Two protons and four neutrons in the 0h11/2 shell with a Gaussian force: bounds on the lowest I = 16, T = 1 level

Two protons and four neutrons occupy one j = 11/2 orbit, a finite basis of 24 states. In MeV,
H = −2 n₀ − 1.34 n₁ − 0.81 n₂ − 0.58 n₃ − 0.43 n₄ − 0.39 n₅ − 0.3 n₆ − 0.35 n₇ − 0.24 n₈ − 0.41 n₉ − 0.18 n₁₀ − 0.87 n₁₁,
where n_J counts the pairs of angular momentum J = 0, …, 11 (isospin 1 for even J, 0 for odd). The pair energies come, scaled and rounded, from an attraction ∝ exp(−r²/μ²) that is the same in all partial waves, with μ = 0.5 in units of the oscillator length. Bound E, the lowest of the 40 levels with total spin I = 16 and isospin T = 1.

Bounds are rounded outwards (lower ones down, upper ones up), and the certificate's collected terms down. Gaps and percentages come from the printed numbers.

⟨H⟩ depends only on the mean n_J ≥ 0, so minimizing it under any conditions that every state obeys bounds E from below. There are 6·5/2 = 15 pairs, so E ≥ 15·(−2) = −30. Written as a sum over pairs, T² fixes Y = n₀ + n₂ + n₄ + n₆ + n₈ + n₁₀ at T(T + 1)/2 + 3·6·4/8 = 10. Likewise I² fixes X = 2 n₁ + 6 n₂ + 12 n₃ + 20 n₄ + 30 n₅ + 42 n₆ + 56 n₇ + 72 n₈ + 90 n₉ + 110 n₁₀ + 132 n₁₁ at I(I + 1) + 6·4·j(j + 1) = 272 + 858 = 1130. These sum rules give −16.58, at n₀ = 63/11, n₁₀ = 47/11 and n₁₁ = 5.

The square of the rank-k multipole operator (k = 2, …, 11) can't be negative. Recoupled into pairs, it is G_k = 6 + 2 Σ R_k(J) n_J ≥ 0, with R_k(J) = −12(−1)^J{11/2 11/2 J; 11/2 11/2 k} (a 6j symbol). The isovector one (k ≥ 1) is G′_k = 18 + 2 (Σ_(J even) − 3 Σ_(J odd)) R_k(J) n_J ≥ 0. The SO(5) quasi-spin Casimir gives n₀ = [(6 − v)(24 − v)/4 + t(t + 1) − 2]/12 at seniority v and reduced isospin t. State counting allows (v, t) = (4, 2), (4, 1), (4, 0) and (6, 1), with n₀ = 7/6, 5/6, 2/3 and 0, so n₀ ≤ 7/6.

Of these 22 inequalities the minimum violates eight. Each step imposes the violated one that raises the bound most. Only the closest runners-up are named, and bounds come from the unrounded minima.
1. Imposing n₀ ≤ 7/6 gives E ≥ −11.32, at n₀ = 7/6, n₂ ≈ 4.82, n₁₀ ≈ 4.01 and n₁₁ = 5. In its place, G₅ (which was −7.5) would give −13.64, G₇ (which was −5.9) would give −14.27 and G₁₁ (which was −5.5) would give −14.32.
2. G′₁ = 18 − (286 n₀ − 834 n₁ + 262 n₂ − 714 n₃ + 206 n₄ − 498 n₅ + 118 n₆ − 186 n₇ − 2 n₈ + 222 n₉ − 154 n₁₀ + 726 n₁₁)/143 is −14.2 there. Imposing G′₁ ≥ 0 gives E ≥ −11.01, at n₀ = 7/6, n₁ ≈ 0.979, n₂ ≈ 3.60, n₁₀ ≈ 5.23 and n₁₁ ≈ 4.02. In its place, G₁₁ (which was −2.2) would give −11.10, G₃ (which was −1.3) would give −11.12 and G′₃ (which was −3.8) would give −11.16.
3. G₃ = 6 − (6006 n₀ + 4998 n₁ + 3198 n₂ + 1006 n₃ − 1058 n₄ − 2450 n₅ − 2730 n₆ − 1722 n₇ + 294 n₈ + 2358 n₉ + 2574 n₁₀ − 2178 n₁₁)/3003 is −3.4 there. Imposing G₃ ≥ 0 gives E ≥ −10.49, at n₀ = 7/6, n₁ ≈ 0.979, n₂ ≈ 2.44, n₆ ≈ 1.77, n₁₀ ≈ 4.62 and n₁₁ ≈ 4.02. In its place, G₅ (which was −0.30) would give −10.94.
4. G₅ = 6 − (14586 n₀ + 8466 n₁ − 102 n₂ − 5950 n₃ − 5695 n₄ − 307 n₅ + 4953 n₆ + 4269 n₇ − 2445 n₈ − 5625 n₉ + 4851 n₁₀ − 1089 n₁₁)/7293 is −1.11 there. Imposing G₅ ≥ 0 gives E ≥ −10.44, at n₀ = 7/6, n₁ ≈ 0.979, n₂ ≈ 2.35, n₆ ≈ 1.26, n₈ ≈ 1.16, n₁₀ ≈ 4.06 and n₁₁ ≈ 4.02.
Now all 22 hold. For a certificate, subtract the conditions with rounded multipliers, collect terms, and give all 15 pairs the lowest coefficient:
H ≥ H − 0.9117 (7/6 − n₀) − 0.0524 G′₁ − 0.1641 G₃ − 0.04407 G₅ − 0.7633 (Y − 10) − 0.004552 (X − 1130)
≥ 9.5208 − 1.3305 n₀ − 1.3305 n₁ − 1.3305 n₂ − 0.8773 n₃ − 1.3011 n₄ − 0.8448 n₅ − 1.3305 n₆ − 0.7414 n₇ − 1.3305 n₈ − 0.6435 n₉ − 1.3305 n₁₀ − 1.3305 n₁₁
≥ 9.5208 − 15·1.3305 ≥ −10.44.
Leaving out one group at a time, the linear program falls to −11.30 without seniority, to −11.01 without the odd-rank G_k and to −10.85 without the G′_k, and can spare the even-rank G_k.

Trial states in this sector bound E from above. One of greatest G₂, with n_J ≈ 0.22, 0.31, 1.44, 0.44, 1.18, 0.25, 1.66, 0.42, 1.39, 0.78, 4.10, 2.80, gives E ≤ −7.35. The best I = 16, T = 1 vector in 188 determinants (30 ms), with n_J ≈ 0.61, 0.41, 0.95, 0.16, 0.83, 0.28, 1.94, 0.56, 1.97, 0.93, 3.70, 2.67, gives E ≤ −7.71. The best vector's excess of 2.73 MeV over −10.44 comes from the certificate's terms (multiplier times value in the unrounded state), led by 0.687·0.925 for n₉ (23%), 0.1641·3.47 for G₃ (21%), 0.9117·0.555 for (7/6 − n₀) (19%), 0.5891·0.558 for n₇ (12%) and 0.0524·6.19 for G′₁ (12%).

For O of the form a†a†a† (T1) or a†a†a (T2), the three-body terms of O†O + OO† ≥ 0 cancel, which leaves 61 matrix conditions on the n_J, of size ≤ 12. Step 4 violates 13, above all T2 at rank 5/2 and isospin 1/2. That one implies −63 n₀ − 44 n₁ − 8 n₂ + 49 n₃ + 71 n₄ + 36 n₅ + n₆ − 3 n₇ + 35 n₈ + 35 n₉ − 24 n₁₀ + 27 n₁₁ ≥ 0, where step 4 has −82, and this cut alone gives −10.37. With all 61, a minimum (uncertified) has n_J ≈ 1.17, 0.79, 1.32, 0.06, 0.95, 0.15, 1.04, 0.01, 1.48, 0.60, 4.04, 3.39.
conditions | E ≥ | gap | time
sum rules | −16.58 | 587% | <1 ms
linear program | −10.44 | 181% | 4 ms
+ T1 | −10.44 | 181% | 40 ms
+ T2 | −9.56 | 123% | 0.1 s
Gaps to the upper bound are shares of the 1.51 MeV of binding below −6.20, the mean energy of all T = 1 states. So −9.56 ≤ E ≤ −7.71 MeV, with the lower bound from the T2 row, whose own certificate isn't printed.

For 6 nucleons and I = 16, each isospin has its own value of Y, and so its own two lower bounds and upper bound:
T | levels | linear program | + T1, T2 | E ≤
0 | 24 | −10.92 | −9.82 | −8.04
1 | 40 | −10.44 | −9.56 | −7.71
2 | 12 | −8.61 | −8.08 | −6.91
3 | 1 | −4.84 | −4.63 | −4.53
The best trial state has T = 0, but these figures don't exclude T = 1 or 2 as the lowest.